The critical coupling of a confined well in four dimensions

(a) A particle in four dimensions is kept in r < 1, with ψ = 0 at r = 1. It has H = p² − λv, with ħ = 1 and v = 1. Enclose the coupling λ₁ above which it has a negative level.
(b) Enclose the coupling λ₁ above which it has a negative level with angular momentum ℓ = 1. The rest is as in (a).
(c) Enclose the coupling λ₁ above which it has a negative level with angular momentum ℓ = 2. The rest is as in (a).

Bounds are rounded outwards (lower ones down, upper ones up), and β is rounded up. Gaps and percentages come from the rounded numbers as printed.

(a) The lowest state f is radial. Here ∇²f = f″ + 3f′/r, with weight r³. The wall sets f(1) = 0. Let G invert f ↦ −∇²f; here Grⁿ = (1 − rⁿ⁺²)/((n + 2)(n + 4)). Then 1/λ₁ is the top eigenvalue of the positive Birman–Schwinger operator K = Gv. The trace of K is (Gv)(0) = 1/8, so λ₁ ≥ 8.

For f > 0 and g = Kf, −∇²g = vf, so Barta's inequality and the Rayleigh quotient of g give inf f/g ≤ λ₁ ≤ ∫vfg/∫vg². Integrals use ∫rⁿ = 1/(n + 4) with the weight.

With f = 1, vf = 1 and g = (1/8)h, where h = 1 − r².
  (1 − r)(1 + r)(f/g − 8) = 8r² ≥ 0
  ∫vfh = 1/4 − 1/6 = 1/12
  ∫vh² = 1/4 − 1/3 + 1/8 = 1/24
So λ₁ ≥ 8 and λ₁ ≤ 8·(1/12)/(1/24) = 16.

With f = 1 − r², vf = 1 − r² and g = (1/24)h, where h = 2 − 3r² + r⁴.
  (2 − r²)(f/g − 12) = 12r² ≥ 0
  ∫vfh = 1/2 − 5/6 + 1/2 − 1/10 = 1/15
  ∫vh² = 1 − 2 + 13/8 − 3/5 + 1/12 = 13/120
So λ₁ ≥ 12 and λ₁ ≤ 24·(1/15)/(13/120) = 192/13 < 14.770.

With f = 2 − 3r² + r⁴, vf = 2 − 3r² + r⁴ and g = (1/48)h, where h = 7 − 12r² + 6r⁴ − r⁶.
  (7 − 5r² + r⁴)(f/g − 96/7) = 144r²/7 − 96r⁴/7 = r²(144/7 − 96r²/7) ≥ 0
  ∫vfh = 7/2 − 15/2 + 55/8 − 16/5 + 3/4 − 1/14 = 99/280
  ∫vh² = 49/4 − 28 + 57/2 − 79/5 + 5 − 6/7 + 1/16 = 647/560
So λ₁ ≥ 96/7 > 13.714 and λ₁ ≤ 48·(99/280)/(647/560) = 9504/647 < 14.690.

By the trace, K's other eigenvalues are at most 1/8 − 647/9504 ≤ 0.057 = β. This f has ∫vf² = 1 − 2 + 13/8 − 3/5 + 1/12 = 13/120, and Temple's inequality for K gives λ₁ ≥ (∫vfg − β∫vf²)/(∫vg² − β∫vfg) = (33/4480 − 0.057·(13/120))/(647/1290240 − 0.057·(33/4480)) > 14.598.

So 14.598 ≤ λ₁ ≤ 14.690, a gap of 0.63% of λ₁ itself. Numerically (uncertified) λ₁ ≈ 14.6820. On the same scale the lower bounds 8.000, 8.000, 12.000, 13.714 and 14.598 miss it by 46%, 46%, 18%, 6.6% and 0.57%, and the upper bounds 16.000, 14.770 and 14.690 by 9.0%, 0.60% and 0.054%.

(b) Writing ψ = rYf(r), with Y a spherical harmonic, makes f a radial function in 6 dimensions, with ∇²f = f″ + 5f′/r and weight r⁵. Let G invert f ↦ −∇²f; here Grⁿ = (1 − rⁿ⁺²)/((n + 2)(n + 6)). The trace of K is (Gv)(0) = 1/12, so λ₁ ≥ 12.

Integrals use ∫rⁿ = 1/(n + 6) with the weight.

With f = 1, vf = 1 and g = (1/12)h, where h = 1 − r².
  (1 − r)(1 + r)(f/g − 12) = 12r² ≥ 0
  ∫vfh = 1/6 − 1/8 = 1/24
  ∫vh² = 1/6 − 1/4 + 1/10 = 1/60
So λ₁ ≥ 12 and λ₁ ≤ 12·(1/24)/(1/60) = 30.

With f = 1 − r², vf = 1 − r² and g = (1/96)h, where h = 5 − 8r² + 3r⁴.
  (5 − 3r²)(f/g − 96/5) = 288r²/5 ≥ 0
  ∫vfh = 5/6 − 13/8 + 11/10 − 1/4 = 7/120
  ∫vh² = 25/6 − 10 + 47/5 − 4 + 9/14 = 22/105
So λ₁ ≥ 96/5 = 19.2 and λ₁ ≤ 96·(7/120)/(22/105) = 294/11 < 26.73.

With f = 5 − 8r² + 3r⁴, vf = 5 − 8r² + 3r⁴ and g = (1/60)h, where h = 13 − 25r² + 15r⁴ − 3r⁶.
  (13 − 12r² + 3r⁴)(f/g − 23) = 1 + 96r² − 69r⁴ = r²(96 − 69r²) + 1 ≥ 0
  ∫vfh = 65/6 − 229/8 + 157/5 − 35/2 + 69/14 − 9/16 = 797/1680
  ∫vh² = 169/6 − 325/4 + 203/2 − 69 + 375/14 − 45/8 + 1/2 = 181/168
So λ₁ ≥ 23 and λ₁ ≤ 60·(797/1680)/(181/168) = 4782/181 < 26.42.

So 23.00 ≤ λ₁ ≤ 26.42, a gap of 13% of λ₁ itself. Numerically (uncertified) λ₁ ≈ 26.375. On the same scale the lower bounds 12.00, 12.00, 19.20 and 23.00 miss it by 55%, 55%, 27% and 13%, and the upper bounds 30.00, 26.73 and 26.42 by 14%, 1.3% and 0.17%.

(c) Writing ψ = r²Yf(r), with Y a spherical harmonic, makes f a radial function in 8 dimensions, with ∇²f = f″ + 7f′/r and weight r⁷. Let G invert f ↦ −∇²f; here Grⁿ = (1 − rⁿ⁺²)/((n + 2)(n + 8)). The trace of K is (Gv)(0) = 1/16, so λ₁ ≥ 16.

Integrals use ∫rⁿ = 1/(n + 8) with the weight.

With f = 1, vf = 1 and g = (1/16)h, where h = 1 − r².
  (1 − r)(1 + r)(f/g − 16) = 16r² ≥ 0
  ∫vfh = 1/8 − 1/10 = 1/40
  ∫vh² = 1/8 − 1/5 + 1/12 = 1/120
So λ₁ ≥ 16 and λ₁ ≤ 16·(1/40)/(1/120) = 48.

With f = 1 − r², vf = 1 − r² and g = (1/80)h, where h = 3 − 5r² + 2r⁴.
  (3 − 2r²)(f/g − 80/3) = 160r²/3 ≥ 0
  ∫vfh = 3/8 − 4/5 + 7/12 − 1/7 = 13/840
  ∫vh² = 9/8 − 3 + 37/12 − 10/7 + 1/4 = 5/168
So λ₁ ≥ 80/3 > 26.66 and λ₁ ≤ 80·(13/840)/(5/168) = 208/5 = 41.6.

With f = 3 − 5r² + 2r⁴, vf = 3 − 5r² + 2r⁴ and g = (1/144)h, where h = 13 − 27r² + 18r⁴ − 4r⁶.
  (13 − 14r² + 4r⁴)(f/g − 166/5) = 2/5 + 884r²/5 − 664r⁴/5 = r²(884/5 − 664r²/5) + 2/5 ≥ 0
  ∫vfh = 39/8 − 73/5 + 215/12 − 78/7 + 7/2 − 4/9 = 263/2520
  ∫vh² = 169/8 − 351/5 + 399/4 − 538/7 + 135/4 − 8 + 4/5 = 103/280
So λ₁ ≥ 166/5 = 33.2 and λ₁ ≤ 144·(263/2520)/(103/280) = 4208/103 < 40.86.

So 33.20 ≤ λ₁ ≤ 40.86, a gap of 19% of λ₁ itself. Numerically (uncertified) λ₁ ≈ 40.706. On the same scale the lower bounds 16.00, 16.00, 26.66 and 33.20 miss it by 61%, 61%, 35% and 18%, and the upper bounds 48.00, 41.60 and 40.86 by 18%, 2.2% and 0.38%.